Blume–Capel model on the cubic lattice of linked octahedra, with J₁, J₂ and D

The infinite cubic lattice of linked octahedra consists of the integer points (x, y, z) with exactly two coordinates divisible by 3, with metric R² = x² + y² + z². Each site has a spin S = 0 or ±1, and H = Σ J SᵢSⱼ + Σ D Sᵢ², counting each pair once, with couplings labelled by symmetry class.

class | R² | example | pairs per site
1 | 1 | (1,0,0) to (2,0,0) | 1/2
2 | 2 | (1,0,0) to (0,1,0) | 2

Bound the ground-state energy per site, E₀, for (J₁, J₂, D) = (1, 1, 1), (3, 1, 1) and (−3, 1, 1).

With spatial averages Q = ⟨S²⟩ and C = ⟨SᵢSⱼ⟩, the energy per site is E = (1/2)J₁C₁ + 2J₂C₂ + DQ. An inequality that holds in every state of a small cluster can be averaged over all the cluster's symmetry images. That makes it a linear constraint on these moments in any configuration, periodic or not. Below, a, b, c, … are the values on a cluster's sites, in order, and brackets give the classes of their pairs. Each step adds a constraint that the last optimum violates, and minimizes E again. The steps were picked from a wider search, with the final certificate known.

For (1, 1, 1), E = Q + (1/2)C₁ + 2C₂. Term by term, E ≥ −5/2 at the moments (Q, C₁, C₂) = (0, −1, −1).
On the pair a (1,0,0), b (0,1,0) [in class 2], a² + b² + 2ab ≥ 0 in all 3² states, so L₁ = Q + C₂ ≥ 0. It was −1 at the last optimum; now linear programming gives E ≥ −3/2 at (1, −1, −1).
On the equilateral triangle a (1,0,0), b (0,1,0), c (0,0,1) [all pairs in class 2], a² + b² + c² + 2ab + 2ac + 2bc ≥ 0 in all 3³ states, so L₂ = Q + 2C₂ ≥ 0. It was −1; now E ≥ −1/2 at (0, −1, 0).
On (1,0,0), (2,0,0) [in class 1], a² + b² + 2ab ≥ 0 in all 3² states, so L₃ = Q + C₁ ≥ 0. It was −1, but (1, −1, −1/2) still reaches −1/2.
On the sites of L₂, ab + ac + bc ≥ −1 in all 3³ states, so L₄ = 1 + 3C₂ ≥ 0. It was −1/2; now E ≥ −1/3 at (2/3, −2/3, −1/3).
The certificate is E + 1/3 = (1/2)L₂ + (1/2)L₃ + (1/3)L₄, in which no term is negative. From above, a search of periodic cells suggests S = −1 at (0,0,−1), (0,2,0), (0,0,1), (0,1,3); S = +1 at (0,−1,0), (0,1,0), (0,0,2), (0,0,4); otherwise S = 0, with periods (3,3,0), (3,0,3), (0,3,3) (12-site cell). Per cell SᵢSⱼ sums to −4 over 6 and −8 over 24 pairs, which matches the optimum, so E₀ = −1/3.
Relative to the ordering energy (a uniformly random configuration’s energy minus this one’s), 2/3 + 1/3 = 1, the gap went 217%, 117%, 17%, 17%, 0, and dropping one constraint reopens it to 17% (L₂), 17% (L₃) or 17% (L₄). For general couplings the multipliers are (2D − J₁)/2 on L₂, J₁/2 on L₃ and (J₁ + 2J₂ − 2D)/3 on L₄. Varying D alone, the proof holds for 1/2 ≤ D ≤ 3/2. Below 1/2 the structure is beaten by S = −1 where x + 3y + z ≡ 0, 1, 5 mod 6; otherwise S = +1 (12-site cell), with moments (1, −1, −1/3).

For (3, 1, 1), E = Q + (3/2)C₁ + 2C₂. With L₁ to L₄, E ≥ −7/6 at (1, −1, −1/3).
The certificate is E + 7/6 = L₃ + (2/3)L₄ + (1/2)(1 + C₁). Take S = −1 where x + 3y + z ≡ 0, 1, 5 mod 6; otherwise S = +1 (12-site cell). Per cell SᵢSⱼ sums to −6 over 6 and −8 over 24 pairs, which matches the optimum, so E₀ = −7/6.
Relative to the ordering energy, 2/3 + 7/6 = 11/6, dropping one constraint reopens the gap to 18% (L₃) or 18% (L₄). As Q = 1 + L₃ − (1 + C₁), and Q ≤ 1 always, any configuration within ε of E₀ has 1 − 2ε ≤ Q ≤ 1.

For (−3, 1, 1), E = Q − (3/2)C₁ + 2C₂. With L₁ to L₄, E ≥ −3/2 at (0, 1, 0).
On the sites of L₃, the integer N = a−b has ⟨N⟩ = 0 and ⟨N²⟩ = 2Q − 2C₁, so N(N−1) ≥ 0 gives L₅ = Q − C₁ ≥ 0. It was −1; now E ≥ −7/6 at (1, 1, −1/3).
The certificate is E + 7/6 = (2/3)L₄ + L₅ + (1/2)(1 − C₁). Take S = −1 where z ≡ 1, 2 mod 3; otherwise S = +1 (6-site cell). Per cell SᵢSⱼ sums to 3 over 3 and −4 over 12 pairs, which matches the optimum, so E₀ = −7/6.
Relative to the ordering energy, 2/3 + 7/6 = 11/6, the gap went 18%, 0, and dropping one constraint reopens it to 18% (L₄) or 18% (L₅). For general couplings the multipliers are 2J₂/3 on L₄, D on L₅ and (−J₁ − 2D)/2 on (1 − C₁). Varying J₂ alone, the proof holds for J₂ ≥ 0. Below 0 the structure is beaten by S = −1 everywhere, with moments (1, 1, 1).

The searches whose results were kept took 0.1 s.